Bosons with three-body repulsion on the lattice of corner-sharing octahedra at fixed chemical potential: moment bootstrap

Each site of the infinite lattice of corner-sharing octahedra (the anion sites of a cubic perovskite) holds any number of bosons, n = b†b. A site has 8 neighbours.
H = −Σ_⟨ij⟩ (b_i†b_j + h.c.) + 3 Σ n_i(n_i − 1) + Σ n_i(n_i − 1)(n_i − 2) − Σ n_i.
Bound e, the lowest energy per site over all particle numbers.

Bounds and proved ranges are rounded outwards (lower ends down, upper ends up). Gaps come from the rounded bounds.

For a first lower bound, dropping (b_i − b_j)†(b_i − b_j) ≥ 0 from every bond leaves 3n(n − 1) + n(n − 1)(n − 2) − 9n on each site. For n = 0, 1, 2, … this convex function starts 0, −9, −12, −3, 24, so e ≥ −12.

Trial states give the upper bounds −7.123 from a mean-field product with ⟨n⟩ = 1.41 and |⟨b⟩| = 1.12; −7.151 from a product of clusters of 4 sites.

The bootstrap works with the moments of a large periodic lattice's ground state, which stays a ground state when averaged over the space group, complex conjugation and the global phase. Let 1 be a neighbour of site 0, and average over the choices. Then
e = −⟨n⟩ + 3⟨b†²b²⟩ + ⟨b†³b³⟩ − 8⟨b₀†b₁⟩.
Minimizing this under constraints that the ground state obeys gives a lower bound. For any operators O, the matrix ⟨O†O′⟩ is positive (positivity), and ⟨[H, O]⟩ = 0 (stationarity). As no O can lower the energy, the matrix G(O, O′) = ½⟨O†[H, O′] + O′†[H, O]⟩ is positive too (stability). For example,
G(b, b) = ⟨n⟩ − 6⟨b†²b²⟩ − 3⟨b†³b³⟩ + 8⟨b₀†b₁⟩
G(b†, b†) = −1 + 11⟨n⟩ + 15⟨b†²b²⟩ + 3⟨b†³b³⟩ − 8⟨b₀†b₁⟩
G(n, n) = 8⟨b₀†b₁⟩
G(b², b²) = −4⟨b†²b²⟩ − 18⟨b†³b³⟩ − 6⟨b†⁴b⁴⟩ + 16⟨b₀†²b₀b₁⟩
G(b†b², b†b²) = −5⟨b†²b²⟩ − 29⟨b†³b³⟩ − 21⟨b†⁴b⁴⟩ − 3⟨b†⁵b⁵⟩ + 16⟨b₀†²b₀b₁⟩ + 8⟨b₀†³b₀²b₁⟩
G(b†², b†²) = 8 + 124⟨n⟩ + 184⟨b†²b²⟩ + 66⟨b†³b³⟩ + 6⟨b†⁴b⁴⟩ − 32⟨b₀†b₁⟩ − 16⟨b₀†²b₀b₁⟩
G(b, b†b²) = −5⟨b†²b²⟩ − 12⟨b†³b³⟩ − 3⟨b†⁴b⁴⟩ + 8⟨b₀†²b₀b₁⟩

The first rung is positivity for the operators 1, b₀², b₀³, and b, b† and n on site 0 and its 8 neighbours. Later rungs add stationarity and stability, which grow with the moments in use, and these groups of operators with their adjoints (not counting any that the first rung has):
hops (16 operators): b_i†b_j, n_j on bonds at site 0
cubics (82 operators): b_i, n_i b_i, n_i b_j, b_i†b_j² on the hops' bonds
pairs (33 operators): b_i², b_i b_j there
quartics (49 operators): b_i†²b_i², b_i†²b_i b_j, n_i n_j there
integers: ⟨O†(n₀ − m)(n₀ − m − 1)O′⟩ is positive, for m = 0…3 and O of degree 2 or less
Each dual certificate is checked in interval arithmetic. Its residual is controlled by a priori bounds ⟨b†ᵏbᵏ⟩ ≤ 2.5, 3.8, 6.5, 13, … for k = 1, 2, …, which follow from G(bᵏ, bᵏ) ≥ 0.

Each row keeps the earlier constraints. Where there was a choice, the first column shows the gap that each candidate would leave, and the best was taken. Gaps to −7.151 are relative to the size of the best trial state's hopping energy, which is 10.1.
gap if added | added | moments | largest matrix | e ≥ | gap | seconds (other candidates excluded)
– | first rung | 13 | 10 | −12.001 | 48% | 0.04
– | stationarity and stability | 28 | 10 | −12.001 | 48% | 0.04
hops 17%, cubics 5.7%, pairs 48%, quartics 43%, integers 48% | cubics | 114 | 50 | −7.728 | 5.7% | 0.2
hops 3.9%, pairs 5.7%, quartics 4.5%, integers 5.7% | hops | 201 | 50 | −7.546 | 3.9% | 0.2
pairs 3.9%, quartics 3.8%, integers 3.9% | quartics | 396 | 75 | −7.537 | 3.8% | 0.9
pairs 3.8%, integers 3.7% | integers | 396 | 75 | −7.529 | 3.7% | 1
– | pairs | 468 | 75 | −7.524 | 3.7% | 1
The last rung has 15 stationarity equations. Its gap is 4.5% without cubics, 4.4% without hops, 3.9% without quartics, 3.9% without stability, 3.8% without integers and still 3.7% without pairs or without stationarity.

Some optimal moments of the first and last rungs follow. They are uncertified, and quantities at an optimum use their unrounded values. Extremizing a moment on the last rung, with the energy held below the best trial state's, proves a range for it. A dash marks a first-rung moment that isn't in e.
moment | first rung | last rung | proved range
⟨n⟩ | 2.00 | 1.45 | 1.18 to 1.58
⟨b†²b²⟩ | 2.00 | 1.28 | 0.80 to 1.54
⟨b₀†b₁⟩ | 2.00 | 1.31 | 1.08 to 1.39
⟨n₀n₁⟩ | – | 2.02 | 1.32 to 2.42
⟨b†³b³⟩ | 0.00 | 0.53 | 0.23 to 0.90
The density is strictly between 1 and 2, which excludes a Mott insulator of integer filling. In all, −7.524 ≤ e ≤ −7.151. Fitted to the last rung's moments, the operator A ≈ b₀ + 0.24n₀b₀ − 0.18 Σ_j b_j + 0.038n₀ Σ_j b_j − 0.027 Σ_j n_j b_j has ⟨A†A⟩ = 0.000049 before rounding, against 1.4 for its first term alone, so its square is a nearly tight constraint.

With stationarity, stability, cubics, hops and quartics added, at other chemical potentials:
coefficient of Σ n | e ≥ | trial state's e | ⟨n⟩
2 | −3.72 | −3.43 | 0.81 to 1.21
1/2 | −5.50 | −5.15 | 1.00 to 1.41
−5/2 | −9.83 | −9.39 | 1.32 to 1.75
−4 | −12.34 | −11.85 | 1.46 to 1.89